Spectral gap of a quantum graph with 14 vertices and 22 wires

The wires are BJ, JK, KN of length 1; AM, CD, CL, DG, DI, EJ, FK, GH, GJ of length 2; AB, AC, BI, CE, EF, FH, FI, GL, HI, JL of length 3. The Hamiltonian is −d²/dx², with ψ continuous and outgoing slopes that add up to zero at each vertex, so λ₁ = 0. Bound the gap λ₂. Does an extra wire raise it or lower it?

Bounds are rounded outwards (lower ones down, upper ones up). Percentages and ratios come from the printed bounds.

Cutting AM or KN disconnects the graph, so rearrangement compares it only with an interval of the same length 51 (Nicaise): λ₂ ≥ π²/2601 ≥ 0.00379.

From above, take ψ linear on each wire, with A = 9, B = 2, C = 3, D = −1, E = −1, F = −4, G = −2, H = −4, I = −3, J = −1, K = −2, L = 1, M = 12, N = −2.

wire | ℓ | ∫ψ′² | ∫ψ | ∫ψ²
AB | 3 | 49/3 | 33/2 | 103
AC | 3 | 12 | 18 | 117
AM | 2 | 9/2 | 21 | 222
BI | 3 | 25/3 | −3/2 | 7
BJ | 1 | 9 | 1/2 | 1
CD | 2 | 8 | 2 | 14/3
CE | 3 | 16/3 | 3 | 7
CL | 2 | 2 | 4 | 26/3
DG | 2 | 1/2 | −3 | 14/3
DI | 2 | 2 | −4 | 26/3
EF | 3 | 3 | −15/2 | 21
EJ | 2 | 0 | −2 | 2
FH | 3 | 0 | −12 | 48
FI | 3 | 1/3 | −21/2 | 37
FK | 2 | 2 | −6 | 56/3
GH | 2 | 2 | −6 | 56/3
GJ | 2 | 1/2 | −3 | 14/3
GL | 3 | 3 | −3/2 | 3
HI | 3 | 1/3 | −21/2 | 37
JK | 1 | 1 | −3/2 | 7/3
JL | 3 | 4/3 | 0 | 1
KN | 1 | 0 | −2 | 4
all | 51 | 163/2 | −6 | 681

With its mean removed, λ₂ ≤ (163/2)/(681 − (−6)²/51) = 2771/23130 ≤ 0.1199.

On all such functions, ∫ψ′² − 0.114∫ψ² has the diagonal (0.8627, 1.401, 1.287, 1.272, 0.8627, 1.082, 1.491, 0.8627, 1.082, 2.991, 2.348, 0.8627, 0.424, 0.962) and the off-diagonals −1.019 for ℓ = 1, −0.538 for ℓ = 2 and −0.3903 for ℓ = 3. Of its pivots 0.863, 1.22, 1.08, 1.01, 0.685, 0.860, 1.18, 0.416, −1.17, 3.18, 2.33, 0.797, 0.023, 0.183, one is negative, so these functions' gap exceeds 0.114. The rest of a general ψ vanishes at the vertices, adds its energy without a cross term, and costs at least π²/9. By Cauchy–Schwarz, 1/λ₂ ≤ 1/0.114 + 9/π², so λ₂ ≥ 0.1032. Dividing the wires into equal elements, the same two arguments give:

length | nodes | lower | upper | width/upper | time
1 | 43 | 0.1089 | 0.1103 | 1.3% | 2 ms
1/2 | 94 | 0.10915 | 0.10946 | 0.28% | 5 ms
1/4 | 196 | 0.109197 | 0.109273 | 0.070% | 30 ms
1/8 | 400 | 0.109207 | 0.109227 | 0.018% | 0.1 s

On a wire of length ℓ, a solution of energy k² is fixed by its end values, which allows an exact count. The number of levels below k² is Σ⌊kℓ/π⌋ plus the number of negative Gaussian pivots of the vertex matrix with diagonal Σ cot kℓ and off-diagonals −1/sin kℓ.

Here every kℓ is below π, so only the pivots count.

k | pivots, A to N | count
0.33047 | 2.59, 3.67, 3.25, 3.04, 2.04, 2.55, 3.57, 1.21, −4.07, 9.34, 6.99, 2.32, 0.043, 9.3×10⁻⁵ | 1
0.33048 | 2.59, 3.67, 3.25, 3.04, 2.04, 2.55, 3.57, 1.21, −4.07, 9.34, 6.99, 2.32, 0.043, −0.0034 | 2

The count alone gives 0.1092104 ≤ λ₂ ≤ 0.1092171, and its lower bound is 29 times the first one.

An extra wire adds both a connection and some length. The same count is repeated for four of the 91 pairs of vertices, starting where the trial ψ differs most.

added | ℓ | trial ψ at its vertices | new λ₂ ≥ | new λ₂ ≤ | change of midpoint
FM | 1 | −4, 12 | 0.17887 | 0.17888 | +64%
FM | 3 | −4, 12 | 0.15618 | 0.15619 | +43%
FM | 8 | −4, 12 | 0.077592 | 0.077593 | −29%
BF | 1 | 2, −4 | 0.12225 | 0.12226 | +12%
BF | 3 | 2, −4 | 0.11594 | 0.11595 | +6.2%
BF | 8 | 2, −4 | 0.10409 | 0.10410 | −4.7%
HJ | 1 | −4, −1 | 0.11367 | 0.11368 | +4.1%
HJ | 3 | −4, −1 | 0.11004 | 0.11005 | +0.76%
HJ | 8 | −4, −1 | 0.096679 | 0.096680 | −11%
GJ | 1 | −2, −1 | 0.10985 | 0.10986 | +0.59%
GJ | 3 | −2, −1 | 0.10904 | 0.10905 | −0.15%
GJ | 8 | −2, −1 | 0.10408 | 0.10409 | −4.7%

Among these, the largest rise is 64%, for FM of length 1, and the largest fall is 29%, for FM of length 8.